Lattice gas on the strained honeycomb lattice, with V₁, V₂, V₄, W₁ and W₂

The infinite strained honeycomb lattice has sites (0,0), (0,2), repeated with periods (1,3) and (−1,3), with metric R² = 4x² + y². Each site has an occupation n = 0 or 1, and H = Σ V nᵢnⱼ + Σ W nᵢnⱼnₖ, counting each pair once, with couplings labelled by symmetry class. W₁ acts on every image of the triangle (1,−1), (0,0), (0,2) (2 per site). W₂ acts on every image of the triangle (1,−1), (0,0), (2,0) (1 per site).

class | R² | example | pairs per site
1 | 4 | (0,0) to (0,2) | 1/2
2 | 5 | (1,−1) to (0,0) | 1
4 | 16 | (0,0) to (2,0) | 1

Bound the least energy per site E₀ at each density θ from 0 to 1, for (V₁, V₂, V₄, W₁, W₂) = (8, 4, 4, 1, −1), (6, 5, 3, −1, 1), (3, −3, 1, 1, 1), (4, 1, 3, 1, −1) and (20, 4, 5, 9, 6).

With spatial averages θ = ⟨n⟩, P = ⟨nᵢnⱼ⟩ and T = ⟨nᵢnⱼnₖ⟩, the energy per site is E = (1/2)V₁P₁ + V₂P₂ + V₄P₄ + 2W₁T₁ + W₂T₂. An inequality that holds in every state of a small cluster can be averaged over all the cluster's symmetry images. That makes it a linear constraint on these moments in any configuration, periodic or not. Below, a, b, c, … are the values on a cluster's sites, in order, and brackets give the classes of their pairs. Coexisting domains of two structures attain the chord between their points (θ, E). Kanamori's method proves a chord to be E₀ by writing E minus the chord as a sum of nonnegative terms.

For (8, 4, 4, 1, −1), E = 4P₁ + 4P₂ + 4P₄ + 2T₁ − T₂. A search of periodic cells suggests these structures, with moments (θ, P₁, P₂, P₄, T₁, T₂):
I: the empty lattice; (0, 0, 0, 0, 0, 0); E = 0
II: particles only where 3x − y ≡ 0, 1 mod 9 (6-site cell); (1/3, 0, 0, 0, 0, 0); E = 0
III: particles only where x + y ≡ 0 mod 4 (4-site cell); (1/2, 0, 1/4, 0, 0, 0); E = 1
IV: vacancies only where 3x − y ≡ 0, 1 mod 9 (6-site cell); (2/3, 1/3, 1/3, 1/3, 1/6, 0); E = 13/3
V: vacancies only at (0,0), (2,2), with periods (2,6), (−2,6) (8-site cell); (3/4, 1/2, 1/2, 1/2, 1/4, 1/4); E = 25/4
VI: the full lattice; (1, 1, 1, 1, 1, 1); E = 13

On the triangle a (1,−1), b (0,0), c (2,0) [ab, ac in class 2; abc in T₂], ⟨ab(1−c) + ac(1−b)⟩ = 2P₂ − 2T₂, so L₁ = P₂ − T₂ ≥ 0.
Chord I–II is exact, as E = L₁ + 4P₁ + 3P₂ + 4P₄ + 2T₁ ≥ 0.
On the triangle a (1,−1), b (0,0), c (2,0) [ab, ac in class 2; bc in 4; abc in T₂], L₂ = ⟨(1−a)(1−b)(1−c)⟩ = 1 − 3θ + 2P₂ + P₄ − T₂ ≥ 0.
Chord II–III is exact, as E − (6θ − 2) = 2L₂ + 4P₁ + 2P₄ + 2T₁ + T₂ ≥ 0.
On (0,0), (2,0) [in class 4], L₃ = ⟨(1−a)(1−b)⟩ = 1 − 2θ + P₄ ≥ 0.
On (0,0), (0,2) [in class 1], L₄ = ⟨(1−a)(1−b)⟩ = 1 − 2θ + P₁ ≥ 0.
On a (−1,−1), b (1,−1), c (0,0), d (0,2) [cd in 1; ac, bc in 2; abc in T₂; acd, bcd in T₁], L₅ = ⟨abcd + c(1−a)(1−b)(1−d)⟩ = θ − P₁ − 2P₂ + 2T₁ + T₂ ≥ 0.
Chord III–IV is exact, as E − (20θ − 9) = 3L₂ + L₃ + 5L₄ + L₅ + T₂ ≥ 0.
On (1,−1), (0,0) [in class 2], L₆ = ⟨(1−a)(1−b)⟩ = 1 − 2θ + P₂ ≥ 0.
Chord IV–V is exact, as E − (23θ − 11) = 2L₂ + 2L₃ + 5L₄ + L₅ + 2L₆ ≥ 0.
On (1,−1), (0,0), (0,2) [bc in 1; ab in 2; abc in T₁], L₇ = ⟨b(1−a)(1−c)⟩ = θ − P₁ − P₂ + T₁ ≥ 0.
Chord V–VI is exact, as E − (27θ − 14) = L₂ + 3L₃ + 6L₄ + 4L₆ + 2L₇ ≥ 0.

So at chemical potential μ the ground state has θ = 1/3 for 0 < μ < 6, θ = 1/2 for 6 < μ < 20, θ = 2/3 for 20 < μ < 23 and θ = 3/4 for 23 < μ < 27. A linear program at fixed θ also bounds E₀, starting from the range that the one-site moment leaves each term alone (Fréchet's inequalities). The table gives its bound at the θ of II, III, IV and V as larger clusters are admitted, and the worst gap there, relative to the 17/8 by which III beats a random arrangement with the same θ, which has E = 25/8.

θ | 1/3 | 1/2 | 2/3 | 3/4 | gap
each term alone (Fréchet) | −1/3 | −1/2 | 10/3 | 23/4 | 71%
plus L on ≤ 3 sites | 0 | 1 | 4 | 25/4 | 16%
plus L on ≤ 4 sites | 0 | 1 | 13/3 | 25/4 | 0

For (6, 5, 3, −1, 1), E = 3P₁ + 5P₂ + 3P₄ − 2T₁ + T₂. The candidates are:
I: θ = 0, E = 0
II: θ = 1/3, E = 0
III: θ = 1/2, E = 5/4
IV: θ = 2/3, E = 10/3
VI: θ = 1, E = 10

On a (−1,−1), b (1,−1), c (0,0), d (0,2) [cd in class 1; abc in T₂; acd, bcd in T₁], L₈ = ⟨abc(1−d) + cd(1−a)(1−b)⟩ = P₁ − 2T₁ + T₂ ≥ 0.
Chord I–II is exact, as E = L₈ + 2P₁ + 5P₂ + 3P₄ ≥ 0.
Chord II–III is exact, as E − ((15/2)θ − 5/2) = (5/2)L₂ + L₈ + 2P₁ + (1/2)P₄ + (5/2)T₂ ≥ 0.
Chord III–IV is exact, as E − ((25/2)θ − 5) = (5/2)L₂ + (1/2)L₃ + 2L₄ + L₈ + (5/2)T₂ ≥ 0.
Chord IV–VI is exact, as E − (20θ − 10) = 3L₃ + 2L₄ + 5L₆ + L₈ ≥ 0.
So θ = 1/3 for 0 < μ < 15/2, θ = 1/2 for 15/2 < μ < 25/2 and θ = 2/3 for 25/2 < μ < 20. At θ = 1/2 the linear program's bound, with Fréchet's inequalities always kept, drops from 5/4 to 0 without L₂ and 1/4 without L₈. No other single L matters there.

For (3, −3, 1, 1, 1), E = (3/2)P₁ − 3P₂ + P₄ + 2T₁ + T₂. The candidates are:
I: θ = 0, E = 0
III: θ = 1/2, E = −3/4
VII: vacancies only where x − y ≡ 0 mod 3 (6-site cell); (2/3, 1/3, 1/2, 1/3, 1/6, 1/3); E = 0
V: θ = 3/4, E = 1/2
VI: θ = 1, E = 5/2

On (1,−1), (0,0), (2,0) [bc in class 4; abc in T₂], L₉ = ⟨bc(1−a)⟩ = P₄ − T₂ ≥ 0.
Chord I–III is exact, as E + (3/2)θ = (3/2)L₅ + (1/2)L₈ + L₉ + (5/2)P₁ ≥ 0.
On the sites of L₁, L₁₀ = ⟨a(1−b)(1−c)⟩ = θ − 2P₂ + T₂ ≥ 0.
Chord III–VII is exact, as E − ((9/2)θ − 3) = (1/2)L₃ + (5/2)L₄ + L₅ + (1/2)L₉ + (1/2)L₁₀ ≥ 0.
Chord VII–V is exact, as E − (6θ − 4) = L₃ + 3L₄ + (1/2)L₅ + L₇ + (1/2)L₁₀ ≥ 0.
Chord V–VI is exact, as E − (8θ − 11/2) = L₃ + (7/2)L₄ + L₆ + 2L₇ + L₁₀ ≥ 0.
So θ = 1/2 for −3/2 < μ < 9/2, θ = 2/3 for 9/2 < μ < 6 and θ = 3/4 for 6 < μ < 8. At θ = 1/2 the linear program's bound drops from −3/4 to −1 without L₉. No other single L matters there.

For (4, 1, 3, 1, −1), E = 2P₁ + P₂ + 3P₄ + 2T₁ − T₂. The candidates are:
I: θ = 0, E = 0
II: θ = 1/3, E = 0
III: θ = 1/2, E = 1/4
VII: θ = 2/3, E = 13/6
V: θ = 3/4, E = 13/4
VI: θ = 1, E = 7

Chord I–II is exact, as E = L₁ + 2P₁ + 3P₄ + 2T₁ ≥ 0.
Chord II–III is exact, as E − ((3/2)θ − 1/2) = (1/2)L₂ + (1/2)L₉ + 2P₁ + 2P₄ + 2T₁ ≥ 0.
Chord III–VII is exact, as E − ((23/2)θ − 11/2) = (3/2)L₂ + L₃ + 3L₄ + L₅ + (1/2)L₉ ≥ 0.
Chord VII–V is exact, as E − (13θ − 13/2) = (3/2)L₂ + (3/2)L₃ + (7/2)L₄ + (1/2)L₅ + L₇ ≥ 0.
Chord V–VI is exact, as E − (15θ − 8) = L₂ + 2L₃ + 4L₄ + L₆ + 2L₇ ≥ 0.
So θ = 1/3 for 0 < μ < 3/2, θ = 1/2 for 3/2 < μ < 23/2, θ = 2/3 for 23/2 < μ < 13 and θ = 3/4 for 13 < μ < 15. At θ = 1/2 the linear program's bound drops from 1/4 to 0 without L₂ and 0 without L₉. No other single L matters there.

For (20, 4, 5, 9, 6), E = 10P₁ + 4P₂ + 5P₄ + 18T₁ + 6T₂. The candidates are:
I: θ = 0, E = 0
II: θ = 1/3, E = 0
III: θ = 1/2, E = 1
VIII: vacancies only at (1,−3), (−1,−1), (3,−1), (0,0), (2,2), (−1,3), (3,3), (1,5), with periods (3,9), (−3,9) (18-site cell); (5/9, 1/9, 2/9, 2/9, 0, 0); E = 28/9
IX: vacancies only where 3x − 7y ≡ 0, 6, 22, 28, 30, 46 mod 48 (16-site cell); (5/8, 1/4, 1/4, 3/8, 1/16, 0); E = 13/2
IV: θ = 2/3, E = 28/3
V: θ = 3/4, E = 31/2
VI: θ = 1, E = 43

Chord I–II is exact, as E = 10P₁ + 4P₂ + 5P₄ + 18T₁ + 6T₂ ≥ 0.
Chord II–III is exact, as E − (6θ − 2) = 2L₂ + 10P₁ + 3P₄ + 18T₁ + 8T₂ ≥ 0.
Chord III–VIII is exact, as E − (38θ − 18) = 5L₂ + 13L₄ + 3L₅ + 12T₁ + 8T₂ ≥ 0.
On a (−1,−3), b (1,−3), c (−1,−1), d (1,−1), e (−2,0), f (0,0), g (2,0), k (−2,2), l (0,2), m (2,2), o (−1,3), p (1,3), add these lines, whose means follow the arrows:
  a + b + c + d − (e + g) − 2(k + m) − 3f → −5θ
  ek + gm → 2P₁
  −(ce + cf + df + dg) − 2(lo + lp) → −8P₂
  −cd − 2ab → −3P₄
  fk + fm − (ad + bc) → 0, in a further class 5, with R² = 20
  2(ace + bdg + flo + flp) + acf + bdf + cek + dgm → 12T₁
  2(klo + lmp + lop) + cdf + cef + dfg → 9T₂
Over 2¹² states the least sum is −5, so L₁₁ = 5 − 5θ + 2P₁ − 8P₂ − 3P₄ + 12T₁ + 9T₂ ≥ 0.
Chord VIII–IX is exact, as E − ((244/5)θ − 24) = (43/5)L₂ + (47/5)L₄ + (9/5)L₅ + (6/5)L₁₁ + 2T₂ ≥ 0.
Chord IX–IV is exact, as E − (68θ − 36) = 5L₂ + 19L₄ + 9L₅ + 12L₆ + 2T₂ ≥ 0.
Chord IV–V is exact, as E − (74θ − 40) = 3L₂ + 2L₃ + 19L₄ + 9L₅ + 16L₆ ≥ 0.
Chord V–VI is exact, as E − (110θ − 67) = 5L₃ + 28L₄ + 34L₆ + 18L₇ + 6L₁₀ ≥ 0.
So θ = 1/3 for 0 < μ < 6, θ = 1/2 for 6 < μ < 38, θ = 5/9 for 38 < μ < 244/5, θ = 5/8 for 244/5 < μ < 68, θ = 2/3 for 68 < μ < 74 and θ = 3/4 for 74 < μ < 110. At θ = 5/9 the linear program's bound drops from 28/9 to 19/9 without L₂ and 53/18 without L₅. No other single L matters there.

The searches whose results were kept took 3 s.